A local average in the hard-core lattice gas on a two-dimensional net with coordination 2 and 6

The infinite net has sites A and B in each cell (x,y). The bonds are A–B, A–B(1,−1), B–B(1,0), B–B(0,1) and their translates, where a bare letter means cell 0. Each site holds n = 0 or 1 particles. The Boltzmann weight has a factor (1 − nᵢnⱼ) for each bond and (3/2)^nᵢ for each site. Bound ⟨nᵢ⟩ on site A, averaged over the lattice's symmetries, in any periodic Gibbs state.

Bounds are rounded outwards (lower ones down, upper ones up), and the gaps between them come from the printed numbers.

Averaging over lattice symmetries keeps a state Gibbs. In a Gibbs state any finite set of free sites has Boltzmann probabilities given its boundary (the Dobrushin–Lanford–Ruelle equations), but the boundary's distribution is unknown. So any quantity's average lies between its least and greatest conditional mean, and terms that average to zero by symmetry may be added to it first. The tables give these conditional means, with one boundary state for each distinct row of means, and in each ⟨X⟩ is the wanted average. Boundary states that break an exclusion, or leave the free sites no allowed state, cannot occur and are left out.

Let site 0 = A be free, with the boundary 1 = B, 2 = B(1,−1). Take X = n₀.
boundary | odds 0:1 | X
00 | 2:3 | 3/5
01 | 1:0 | 0
X is least at 01, so ⟨X⟩ ≥ 0. X is greatest at 00, so ⟨X⟩ ≤ 3/5.

Let sites 0 = A and 1 = B be free, with the boundary 2 = B(1,−1), 3 = A(−1,1), 4 = B(1,0), 5 = B(−1,0), 6 = B(0,1), 7 = B(0,−1). Take X = n₀, Y = n₂, V = (n₄ + n₇)/2 and W = n₁. By symmetry ⟨Y⟩ = ⟨V⟩ and ⟨W⟩ = ⟨Y⟩.
boundary | odds 00:01:10 | X | Y | V | W | X + (3/11)(Y − V) − (2/15)(W − Y) | X + (4/5)(Y − V) + (3/5)(W − Y)
000000 | 2:3:3 | 3/8 | 0 | 0 | 3/8 | 13/40 | 3/5
000001 | 2:0:3 | 3/5 | 0 | 1/2 | 0 | 0.464 | 0.200
000010 | 2:0:3 | 3/5 | 0 | 0 | 0 | 0.600 | 3/5
001001 | 2:0:3 | 3/5 | 0 | 1 | 0 | 0.327 | −0.200
100000 | 2:3:0 | 0 | 1 | 0 | 3/5 | 0.326 | 0.560
100010 | 1:0:0 | 0 | 1 | 0 | 0 | 0.406 | 0.200
X + (3/11)(Y − V) − (2/15)(W − Y) is least at 000000, so ⟨X⟩ ≥ 13/40. X + (4/5)(Y − V) + (3/5)(W − Y) is greatest at 000000 and 000010, so ⟨X⟩ ≤ 3/5.

Let sites 0 = A(1,−1), 1 = B(1,−1) and 2 = A be free, with the boundary 3 = B(2,−2), 4 = B(2,−1), 5 = B(0,−1), 6 = B(1,0), 7 = B(1,−2), 8 = B. Take X = (n₀ + n₂)/2, Y = (n₃ + n₈)/2, V = (n₄ + n₅ + n₆ + n₇)/4 and W = n₁. By symmetry ⟨Y⟩ = ⟨V⟩ and ⟨W⟩ = ⟨Y⟩.
boundary | odds 000:001:010:100:101 | X | Y | V | W | X + (5/22)(Y − V) − (4/7)(W − Y) | X + (9/19)(Y − V) − (1/62)(W − Y)
000000 | 4:6:6:6:9 | 15/31 | 0 | 0 | 6/31 | 0.373 | 0.481
000001 | 2:0:3:3:0 | 3/16 | 1/2 | 0 | 3/8 | 459/1232 | 0.426
000010 | 4:6:0:6:9 | 3/5 | 0 | 1/4 | 0 | 0.543 | 183/380
000011 | 2:0:0:3:0 | 3/10 | 1/2 | 1/4 | 0 | 0.643 | 0.426
000110 | 4:6:0:6:9 | 3/5 | 0 | 1/2 | 0 | 0.486 | 0.363
001110 | 4:6:0:6:9 | 3/5 | 0 | 3/4 | 0 | 0.430 | 0.245
010011 | 2:0:0:3:0 | 3/10 | 1/2 | 1/2 | 0 | 0.586 | 0.308
011110 | 4:6:0:6:9 | 3/5 | 0 | 1 | 0 | 0.373 | 0.126
100001 | 2:0:3:0:0 | 0 | 1 | 0 | 3/5 | 0.456 | 0.480
X + (5/22)(Y − V) − (4/7)(W − Y) is least at 000001, so ⟨X⟩ ≥ 459/1232. X + (9/19)(Y − V) − (1/62)(W − Y) is greatest at 000010, so ⟨X⟩ ≤ 183/380.

Using every such identity gives a linear program for the boundary states' probabilities. Each row below adds one set of free sites, which replaces any that it contains. Gaps are relative to |⟨nᵢ⟩|, which is 0.443 at the last row's midpoint.
region added | unknowns | ⟨nᵢ⟩ ≥ | ⟨nᵢ⟩ ≤ | gap | time
each single site | 27 | 0.272 | 0.600 | 74% | 0.01 s
A, B | 26 | 0.388 | 0.470 | 19% | 0.01 s
B, B(0,1) | 236 | 0.418 | 0.470 | 12% | 0.05 s
A(1,−1), B(1,−1), A | 221 | 0.418 | 0.470 | 12% | 0.04 s
B(1,−1), A, B | 305 | 0.418 | 0.465 | 11% | 0.07 s
A(1,−1), B(1,−1), A, B | 302 | 0.419 | 0.460 | 9.3% | 0.07 s
A(2,−2), B(2,−2), A(1,−1), B(1,−1), A | 247 | 0.419 | 0.460 | 9.3% | 0.03 s
A(1,−1), B(1,−1), A, A(1,0), B(1,0), A(0,1) | 73 | 0.428 | 0.459 | 7.0% | 0.03 s
A(1,−1), B(1,−1), A, B, A(1,0), B(1,0), A(0,1) | 229 | 0.428 | 0.457 | 6.5% | 0.2 s
A(1,−1), B(1,−1), A(2,−1), B(2,−1), A, A(1,0), B(1,0), A(0,1) | 72 | 0.428 | 0.457 | 6.5% | 0.08 s

In row 10, the range is [0.193, 0.601] from one region and its own symmetries alone, [0.418, 0.465] with identities between single sites and [0.428, 0.457] with those between pairs. With the weight (3/2)^(nᵢ) changed to w^(nᵢ), row 10 gives [0.386, 0.407] at w = 8/7, [0.400, 0.424] at w = 5/4, [0.469, 0.509] at w = 2 and [0.520, 0.578] at w = 3.